Three lower bounds compared for a linear rotor in an axial field

(a) A linear rotor has H = L² + V with V = −2 cos θ + (1/4) cos³θ, in units of its rotational constant. E₀ is its lowest energy with L_z = 2. Bound E₀ by a solvable potential, by a factorization and by Temple's inequality.
(b) As in (a), with V = −2 cos θ + cos³θ.

Bounds are rounded outwards (lower ones down, upper ones up), and energy variances are rounded up. Gaps, percentages and ratios of misses come from the rounded numbers as printed.

(a) Writing ψ = f(θ) sin²θ e^(2iϕ) turns H into −∇² + V on f, where ∇²f = f″ + 5f′ cot θ, with weight sin⁵θ, and V gains the constant 6. With c = cos θ ∈ [−1, 1] and the constant 6 included, V = c³/4 − 2c + 6.

Without V, level n is n(n + 5). Since
  V − 17/4 = c³/4 − 2c + 7/4 = (1 − c)[(1 − c)(c/4 + 1/2) + 5/4] ≥ 0
min–max gives E₀ ≥ 17/4.

For real W(θ), integrating ‖f′ + Wf‖² by parts gives H = A†A + U, with A = d/dθ + W and U = V + div W − W², where div W = W′ + 5W cot θ. As A†A ≥ 0, E₀ ≥ inf U, and a number lies under U if the difference can be written with no negative term. With W = (bc² + a) sin θ, U = b²c⁶ + (2ab − b²)c⁴ + (8b + 1/4)c³ + (a² − 2ab)c² + (6a − 2b − 2)c + 6 − a², and inf U is largest near a = 0.316 and b = −0.0416. For W = (8/25 − c²/25) sin θ,
  div W = 2c − 8c³/25 and W² = −c⁶/625 + 17c⁴/625 − 16c²/125 + 64/625
  U = c⁶/625 − 17c⁴/625 − 7c³/100 + 16c²/125 + 3686/625
  U − 3686/625 = c⁶/625 − 17c⁴/625 − 7c³/100 + 16c²/125 = c²(1 − c)[(c + 1)[(1/625)(c + 1)(1 − c) + 3/125] + 7/100] + 81c²/2500 ≥ 0
so E₀ ≥ 3686/625 = 5.8976.

Let E₁ be the next level in this sector. Without V, level n is n(n + 5). Since
  V − 17/4 = c³/4 − 2c + 7/4 = (1 − c)[(1 − c)(c/4 + 1/2) + 5/4] ≥ 0
min–max gives E₁ ≥ 6 + 17/4 = 41/4. If E₁ ≥ ρ, then (H − E₀)(H − ρ) ≥ 0, so a state of mean energy η < ρ and variance σ² gives Temple's bounds η − σ²/(ρ − η) ≤ E₀ ≤ η.

For f = 1 + c/3, (H − 6)f = c⁴/12 + c³/4 − 2c²/3. Averaging over the normalized measure, ⟨cⁿ⁺²⟩/⟨cⁿ⟩ = (n + 1)/(n + 7) and odd moments vanish, so ⟨c²⟩ = 1/7, ⟨c⁴⟩ = 1/21, ⟨c⁶⟩ = 5/231 and ⟨c⁸⟩ = 5/429. Then
  ‖f‖² = ⟨c²/9 + 2c/3 + 1⟩ = 1/63 + 1 = 64/63
  (f, (H − 6)f) = ⟨c⁵/36 + c⁴/6 + c³/36 − 2c²/3⟩ = 1/126 − 2/21 = −11/126
  ‖(H − 6)f‖² = ⟨c⁸/144 + c⁷/24 − 7c⁶/144 − c⁵/3 + 4c⁴/9⟩ = 5/61776 − 5/4752 + 4/189 = 2183/108108
so η = 6 + (−11/126)/(64/63) = 757/128 and σ² = (2183/108108)/(64/63) − (11/128)² < 0.0125. Thus E₀ ≥ 757/128 − 0.0125/(41/4 − 757/128) > 5.91117.

So 5.91117 ≤ E₀ ≤ 5.91407, a gap of 0.038% of the height above the bottom of the well (7.66). Numerically (uncertified) E₀ ≈ 5.913104. On the same scale the lower bounds 4.25000, 5.89760 and 5.91117 miss it by 22%, 0.20% and 0.025%, and the upper by 0.013%. Here Temple's inequality comes 0.015504/0.001934 ≈ 8.0 times closer than the factorization.

(b) With c = cos θ ∈ [−1, 1] and the constant 6 included, V = c³ − 2c + 6.

Without V, level n is n(n + 5). Since
  V − 39/8 = c³ − 2c + 9/8 = (c − 4/5)²(c + 8/5) + (101/1000 − 2c/25) ≥ 0
min–max gives E₀ ≥ 39/8.

With W = (bc² + a) sin θ, U = b²c⁶ + (2ab − b²)c⁴ + (8b + 1)c³ + (a² − 2ab)c² + (6a − 2b − 2)c + 6 − a², and inf U is largest near a = 0.286 and b = −0.133. For W = (7/24 − c²/8) sin θ,
  div W = 2c − c³ and W² = −c⁶/64 + 17c⁴/192 − 91c²/576 + 49/576
  U = c⁶/64 − 17c⁴/192 + 91c²/576 + 3407/576
  U − 3407/576 = c⁶/64 − 17c⁴/192 + 91c²/576 = (1/64)c²(c² − 17/6)² + 25c²/768 ≥ 0
so E₀ ≥ 3407/576 > 5.91493.

Without V, level n is n(n + 5). Since
  V − 29/6 = c³ − 2c + 7/6 = (c − 3/4)²(c + 3/2) + (31/96 − 5c/16) ≥ 0
min–max gives E₁ ≥ 6 + 29/6 = 65/6.

For f = 1 + 7c/24 + c²/24, (H − 6)f = c⁵/24 + 7c⁴/24 + 11c³/12 − c/4 − 1/12. Averaging over the normalized measure, ⟨cⁿ⁺²⟩/⟨cⁿ⟩ = (n + 1)/(n + 7) and odd moments vanish, so ⟨c²⟩ = 1/7, ⟨c⁴⟩ = 1/21, ⟨c⁶⟩ = 5/231, ⟨c⁸⟩ = 5/429 and ⟨c¹⁰⟩ = 1/143. Then
  ‖f‖² = ⟨c⁴/576 + 7c³/288 + 97c²/576 + 7c/12 + 1⟩ = 1/12096 + 97/4032 + 1 = 3097/3024
  (f, (H − 6)f) = ⟨c⁷/576 + 7c⁶/288 + 95c⁵/576 + 161c⁴/288 + 29c³/32 − 11c²/144 − 79c/288 − 1/12⟩ = 5/9504 + 23/864 − 11/1008 − 1/12 = −31/462
  ‖(H − 6)f‖² = ⟨c¹⁰/576 + 7c⁹/288 + 31c⁸/192 + 77c⁷/144 + 59c⁶/72 − 11c⁵/72 − 73c⁴/144 − 11c³/72 + c²/16 + c/24 + 1/144⟩ = 1/82368 + 155/82368 + 295/16632 − 73/3024 + 1/112 + 1/144 = 1/88
so η = 6 + (−31/462)/(3097/3024) = 202170/34067 and σ² = (1/88)/(3097/3024) − (2232/34067)² < 0.00681. Thus E₀ ≥ 202170/34067 − 0.00681/(65/6 − 202170/34067) > 5.93309.

So 5.93309 ≤ E₀ ≤ 5.93449, a gap of 0.020% of the height above the bottom of the well (7.02). Numerically (uncertified) E₀ ≈ 5.934046. On the same scale the lower bounds 4.87500, 5.91493 and 5.93309 miss it by 15%, 0.27% and 0.014%, and the upper by 0.0063%. Here Temple's inequality comes 0.019116/0.000956 ≈ 20 times closer than the factorization.